Anticommuting sets for a compass model in a field on the complete bipartite graph of 2 + 4 sites

Each site has a spin ½ with Pauli matrices X, Y, Z, and a string is a product of these. Enclose the lowest eigenvalue E₀ of
  (a) H = −2Z₁Z₃ − 2X₁X₄ − 2Y₁Y₅ − 2X₁X₆ − 2Y₂Y₃ − 2Z₂Z₄ − 2X₂X₅ − 2Z₂Z₆ − 2X₁ − 2X₂ − X₃ − X₄ − X₅ − X₆
  (b) H = 3Z₁Z₃ + 3X₁X₄ + 3X₁X₅ + 3Y₁Y₆ + 3X₂X₃ + 3Y₂Y₄ + 3Z₂Z₅ + 3X₂X₆ − X₁ − X₂ − 2X₃ − 2X₄ − 2X₅ − 2X₆

Bounds are rounded outwards (lower ones down, upper ones up). Percentages come from the rounded numbers as printed.

(a) Giving each term its own lowest eigenvalue, E₀ ≥ −24. These terms anticommute:
  Z₁Z₃ with X₁X₄, Y₁Y₅, X₁X₆, Y₂Y₃, X₁, X₃
  X₁X₄ with Y₁Y₅, Z₂Z₄
  Y₁Y₅ with X₁X₆, X₂X₅, X₁, X₅
  X₁X₆ with Z₂Z₆
  Y₂Y₃ with Z₂Z₄, X₂X₅, Z₂Z₆, X₂, X₃
  Z₂Z₄ with X₂X₅, X₂, X₄
  X₂X₅ with Z₂Z₆
  Z₂Z₆ with X₂, X₆
A sum Σ aP of mutually anticommuting strings squares to Σ a², so it is at least −√(Σ a²). Splitting the terms into such groups,
  −2Z₁Z₃ − 2X₁X₄ − 2Y₁Y₅ ≥ −√(4 + 4 + 4) = −2√3
  −2Y₂Y₃ − 2Z₂Z₄ − 2X₂X₅ ≥ −√(4 + 4 + 4) = −2√3
  −2X₁X₆ − 2Z₂Z₆ ≥ −√(4 + 4) = −2√2
  −2X₁ − 2X₂ − X₃ − X₄ − X₅ − X₆ ≥ −8 (term by term)
and E₀ ≥ −8 − 2√2 − 4√3 ≥ −17.7567.

Putting a = ⟨P⟩ gives Σ⟨P⟩² ≤ 1 on any such set. These inequalities can be added with weights, even where the sets overlap. The weighted sets
  2 × {Z₁Z₃, Y₂Y₃, X₃}
  4 × {Y₂Y₃, Z₂Z₄, X₂}
  2 × {Z₂Z₄, X₄}
  1 × {Y₂Y₃, Z₂Z₄, X₂X₅}
  4 × {Z₁Z₃, X₁X₄, Y₁Y₅}
  4 × {Z₁Z₃, Y₁Y₅, X₁}
  2 × {Y₁Y₅, X₅}
  1 × {Z₁Z₃, Y₁Y₅, X₁X₆}
  3 × {Y₂Y₃, X₂X₅, Z₂Z₆}
  3 × {X₁X₆, Z₂Z₆}
  2 × {Z₂Z₆, X₆}
add up to 11⟨Z₁Z₃⟩² + 4⟨X₁X₄⟩² + 11⟨Y₁Y₅⟩² + 4⟨X₁X₆⟩² + 10⟨Y₂Y₃⟩² + 7⟨Z₂Z₄⟩² + 4⟨X₂X₅⟩² + 8⟨Z₂Z₆⟩² + 4⟨X₁⟩² + 4⟨X₂⟩² + 2⟨X₃⟩² + 2⟨X₄⟩² + 2⟨X₅⟩² + 2⟨X₆⟩² ≤ 28. By Cauchy–Schwarz, with each squared coupling divided by its coefficient in that sum,
  ⟨H⟩² ≤ 28·(4/11 + 4/4 + 4/11 + 4/4 + 4/10 + 4/7 + 4/4 + 4/8 + 4/4 + 4/4 + 1/2 + 1/2 + 1/2 + 1/2) = 14166/55,
so E₀ ≥ −16.0488.

For an upper bound, start from the state with X₁ = X₂ = X₃ = X₄ = X₅ = X₆ = 1. With c = cos θ and s = sin θ, U = exp(iθG/2) has U†PU = cP + i·sPG if P anticommutes with G. Apply U in turn for
  G = Z₂Y₃, c₁ = 12/13, s₁ = −5/13
  G = Z₂Y₆, c₂ = 24/25, s₂ = 7/25
  G = Z₂Y₄, c₃ = 24/25, s₃ = 7/25
  G = Y₁Z₃, c₄ = 24/25, s₄ = 7/25
Only products of the fixed strings have nonzero means in the starting state, so ⟨Z₁Z₃⟩ = s₄ = 7/25, ⟨X₁X₄⟩ = c₃c₄ = 576/625, ⟨Y₁Y₅⟩ = 0, ⟨X₁X₆⟩ = c₂c₄ = 576/625, ⟨Y₂Y₃⟩ = −s₁c₂c₃c₄ = 13824/40625, ⟨Z₂Z₄⟩ = s₃ = 7/25, ⟨X₂X₅⟩ = ⟨X₂⟩ = c₁c₂c₃ = 6912/8125, ⟨Z₂Z₆⟩ = s₂ = 7/25, ⟨X₁⟩ = c₄ = 24/25, ⟨X₃⟩ = c₁c₄ = 288/325, ⟨X₄⟩ = c₃ = 24/25, ⟨X₅⟩ = 1, ⟨X₆⟩ = c₂ = 24/25. This gives ⟨H⟩ = −2·(7/25) − 2·(576/625) − 2·(576/625) − 2·(13824/40625) − 2·(7/25) − 2·(6912/8125) − 2·(7/25) − 2·(24/25) − 2·(6912/8125) − 288/325 − 24/25 − 1 − 24/25 ≤ −15.1759.

Hence −16.0488 ≤ E₀ ≤ −15.1759, a gap of 5.8% of the trial energy's depth below the spectrum's mean (at 0). Numerically (uncertified) E₀ ≈ −15.4351, so the lower bound has 70% of the slack. In the numerical ground state the sets have Σ⟨P⟩² ≈ 0.99, 0.93, 0.99, 0.90, 0.93, 1.00, 1.00, 0.93, 0.90, 0.89, 0.99. Equality in the bound would need, among other things, ⟨Z₂Z₄⟩ ≈ 0.50, ⟨Z₂Z₆⟩ ≈ 0.44 and ⟨Y₁Y₅⟩ ≈ 0.32, where that state has 0.29, 0.29 and 0.23.

(b) Term by term, E₀ ≥ −34. These terms anticommute:
  Z₁Z₃ with X₁X₄, X₁X₅, Y₁Y₆, X₂X₃, X₁, X₃
  X₁X₄ with Y₁Y₆, Y₂Y₄
  X₁X₅ with Y₁Y₆, Z₂Z₅
  Y₁Y₆ with X₂X₆, X₁, X₆
  X₂X₃ with Y₂Y₄, Z₂Z₅
  Y₂Y₄ with Z₂Z₅, X₂X₆, X₂, X₄
  Z₂Z₅ with X₂X₆, X₂, X₅
Grouping the terms,
  3Z₁Z₃ + 3X₁X₄ + 3Y₁Y₆ ≥ −√(9 + 9 + 9) = −3√3
  3Y₂Y₄ + 3Z₂Z₅ + 3X₂X₆ ≥ −√(9 + 9 + 9) = −3√3
  −X₁ − X₂ − 2X₃ + 3X₂X₃ − 2X₄ − 2X₅ + 3X₁X₅ − 2X₆ ≥ −16 (term by term)
and E₀ ≥ −16 − 6√3 ≥ −26.3924.

The weighted sets
  2 × {Z₁Z₃, X₃}
  2 × {Y₂Y₄, X₄}
  3 × {X₂X₃, Y₂Y₄, Z₂Z₅}
  1 × {Y₂Y₄, Z₂Z₅, X₂}
  2 × {Z₂Z₅, X₅}
  3 × {Y₂Y₄, Z₂Z₅, X₂X₆}
  3 × {Z₁Z₃, X₁X₄, Y₁Y₆}
  3 × {Z₁Z₃, X₁X₅, Y₁Y₆}
  1 × {Z₁Z₃, Y₁Y₆, X₁}
  2 × {Y₁Y₆, X₆}
add up to 9⟨Z₁Z₃⟩² + 3⟨X₁X₄⟩² + 3⟨X₁X₅⟩² + 9⟨Y₁Y₆⟩² + 3⟨X₂X₃⟩² + 9⟨Y₂Y₄⟩² + 9⟨Z₂Z₅⟩² + 3⟨X₂X₆⟩² + ⟨X₁⟩² + ⟨X₂⟩² + 2⟨X₃⟩² + 2⟨X₄⟩² + 2⟨X₅⟩² + 2⟨X₆⟩² ≤ 22. By Cauchy–Schwarz,
  ⟨H⟩² ≤ 22·(9/9 + 9/3 + 9/3 + 9/9 + 9/3 + 9/9 + 9/9 + 9/3 + 1 + 1 + 4/2 + 4/2 + 4/2 + 4/2) = 572,
so E₀ ≥ −2√143 ≥ −23.9166.

For an upper bound, take these blocks side by side (unnormalized, with Z = 1 on ↑):
  3|↑↑⟩ + 4|↑↓⟩ − 4|↓↑⟩ − 3|↓↓⟩ on sites 1 and 6, with ⟨X₁⟩ = −24/25, ⟨Z₁⟩ = 0, ⟨X₆⟩ = 24/25, ⟨Y₁Y₆⟩ = −7/25
  3|↑↑⟩ + 4|↑↓⟩ − 4|↓↑⟩ − 3|↓↓⟩ on sites 2 and 4, with ⟨X₂⟩ = −24/25, ⟨Z₂⟩ = 0, ⟨X₄⟩ = 24/25, ⟨Y₂Y₄⟩ = −7/25
  |↑⟩ + |↓⟩ on site 3, with ⟨X₃⟩ = 1, ⟨Z₃⟩ = 0
  |↑⟩ + |↓⟩ on site 5, with ⟨X₅⟩ = 1, ⟨Z₅⟩ = 0
A term's mean is the product of its parts' means in the blocks. This gives ⟨H⟩ = 3·(−24/25)·(24/25) + 3·(−24/25) + 3·(−7/25) + 3·(−24/25) + 3·(−7/25) + 3·(−24/25)·(24/25) + 24/25 + 24/25 − 2 − 2·(24/25) − 2 − 2·(24/25) = −18.8896.

Hence −23.9166 ≤ E₀ ≤ −18.8896, a gap of 27% of the trial energy's depth below the spectrum's mean (at 0). Numerically E₀ ≈ −19.8184, so the lower bound has 82% of the slack. In the ground state the sets have Σ⟨P⟩² ≈ 0.99, 0.99, 0.93, 0.99, 0.99, 0.93, 0.93, 0.93, 0.99, 0.99. Equality in the bound would need, among other things, ⟨X₁⟩ ≈ 0.92, ⟨X₂⟩ ≈ 0.92 and ⟨X₁X₄⟩ ≈ −0.92, where that state has −0.90, −0.90 and −0.87.